Testing whether energies add for a linear-plus-quartic potential in five dimensions

(a) A particle in five dimensions has H = −∇² + V with V = 2r⁴ + r/2 (ħ²/2m = 1). E₀ is its lowest energy. The ground state has no node, so work among radial states. Here ∇²ψ = ψ″ + 4ψ′/r, with weight r⁴. Let e₁ and e₂ be the corresponding energies with V replaced by V₁ = 2r⁴ and by V₂ = r/2. Prove or refute the claim E₀ ≥ e₁ + e₂.
(b) As in (a), with V = 2r⁴ + r and V₂ = r.
(c) As in (a), with V = 2r⁴ + 4r, V₁ = 4r and V₂ = 2r⁴.

Bounds are rounded outwards (lower ones down, upper ones up). Percentages and bounds on e₁ + e₂ come from the rounded numbers as printed.

(a) Adding the two Hamiltonians counts the kinetic energy twice, so the claim is not automatic. For real W(r), integrating ‖ψ′ + Wψ‖² by parts gives H = A†A + U, with A = d/dr + W and U = V + div W − W², where div W = W′ + 4W/r (it is enough to treat ψ that vanish near r = 0). As A†A ≥ 0, H ≥ inf U, and a number lies under U if the difference can be written with no negative term.

For V₁. With W = br² + a, U = (2 − b²)r⁴ − 2abr² + 6br − a² + 4a/r, and inf U is largest near a = 0.868 and b = 1.39. For W = 11r²/8 + 7/8,
  div W = 33r/4 + 7/(2r) and W² = 121r⁴/64 + 77r²/32 + 49/64
  U = 7r⁴/64 − 77r²/32 + 33r/4 − 49/64 + 7/(2r)
  r(U − 69/8) = 7r⁵/64 − 77r³/32 + 33r²/4 − 601r/64 + 7/2 = (r − 1)²[(r − 2)²(7r/64 + 21/32) + 7r/64 + 31/64] + (49/64)(r − 5/7)² ≥ 0
so e₁ ≥ 69/8 > 8.62.

For V₂. With W = a, U = r/2 − a² + 4a/r, and inf U is largest near a = 0.793. For W = 1,
  div W = 4/r and W² = 1
  U = r/2 − 1 + 4/r
  r(U − 9/5) = r²/2 − 14r/5 + 4 = (1/2)(r − 14/5)² + 2/25 ≥ 0
so e₂ ≥ 9/5 = 1.8.

For V. The state ψ = e^(−a²r²/2) has ⟨rⁿ⁺²⟩/⟨rⁿ⟩ = (n + 5)/(2a²) and ⟨r⟩ = 8/(3√π·a), and kinetic energy 5a²/2. So ⟨H⟩ = 5a²/2 + 35/(2a⁴) + 4/(3√π·a), which has a minimum near a = 1.56, and a = 3/2 gives E₀ ≤ 45/8 + 280/81 + 8/(9√π) < 9.59.

So E₀ ≤ 9.59 < 10.42 ≤ e₁ + e₂, and the claim is false. Numerically (uncertified) e₁ ≈ 8.956, e₂ ≈ 2.117 and E₀ ≈ 9.447, so the sum is off by 17% of the zero-point energy.

(b) For V₁. With W = ar, U = 2r⁴ − a²r² + 5a, and inf U is largest near a = 2.15. For W = 9r/4,
  div W = 45/4 and W² = 81r²/16
  U = 2r⁴ − 81r²/16 + 45/4
  U − 201/25 = 2r⁴ − 81r²/16 + 321/100 = 2(r² − 81/64)² + 327/51200 ≥ 0
so e₁ ≥ 201/25 = 8.04.

For V₂. With W = a, U = r − a² + 4a/r, and inf U is largest near a = 1.00. For W = 1,
  div W = 4/r and W² = 1
  U = r − 1 + 4/r
  r(U − 3) = r² − 4r + 4 = (r − 2)² ≥ 0
so e₂ ≥ 3.

For V. The state ψ = e^(−a²r²/2) has ⟨rⁿ⁺²⟩/⟨rⁿ⟩ = (n + 5)/(2a²) and ⟨r⟩ = 8/(3√π·a), and kinetic energy 5a²/2. So ⟨H⟩ = 5a²/2 + 35/(2a⁴) + 8/(3√π·a), which has a minimum near a = 1.57, and a = 3/2 gives E₀ ≤ 45/8 + 280/81 + 16/(9√π) < 10.09.

So E₀ ≤ 10.09 < 11.04 ≤ e₁ + e₂, and the claim is false. Numerically (uncertified) e₁ ≈ 8.956, e₂ ≈ 3.361 and E₀ ≈ 9.934, so the sum is off by 24% of the zero-point energy.

(c) For V₁. With W = a, U = 4r − a² + 4a/r, and inf U is largest near a = 1.59. For W = 2,
  div W = 8/r and W² = 4
  U = 4r − 4 + 8/r
  r(U − 36/5) = 4r² − 56r/5 + 8 = 4(r − 7/5)² + 4/25 ≥ 0
so e₁ ≥ 36/5 = 7.2.

For V₂. With W = ar, U = 2r⁴ − a²r² + 5a, and inf U is largest near a = 2.15. For W = 2r,
  div W = 10 and W² = 4r²
  U = 2r⁴ − 4r² + 10
  U − 8 = 2r⁴ − 4r² + 2 = 2(r² − 1)² ≥ 0
so e₂ ≥ 8.

For V. The state ψ = e^(−a²r²/2) has ⟨rⁿ⁺²⟩/⟨rⁿ⟩ = (n + 5)/(2a²) and ⟨r⟩ = 8/(3√π·a), and kinetic energy 5a²/2. So ⟨H⟩ = 5a²/2 + 35/(2a⁴) + 32/(3√π·a), which has a minimum near a = 1.64, and a = 5/3 gives E₀ ≤ 125/18 + 567/250 + 32/(5√π) < 12.83.

So E₀ ≤ 12.83 < 15.20 ≤ e₁ + e₂, and the claim is false. Numerically (uncertified) e₁ ≈ 8.470, e₂ ≈ 8.956 and E₀ ≈ 12.779, so the sum is off by 36% of the zero-point energy.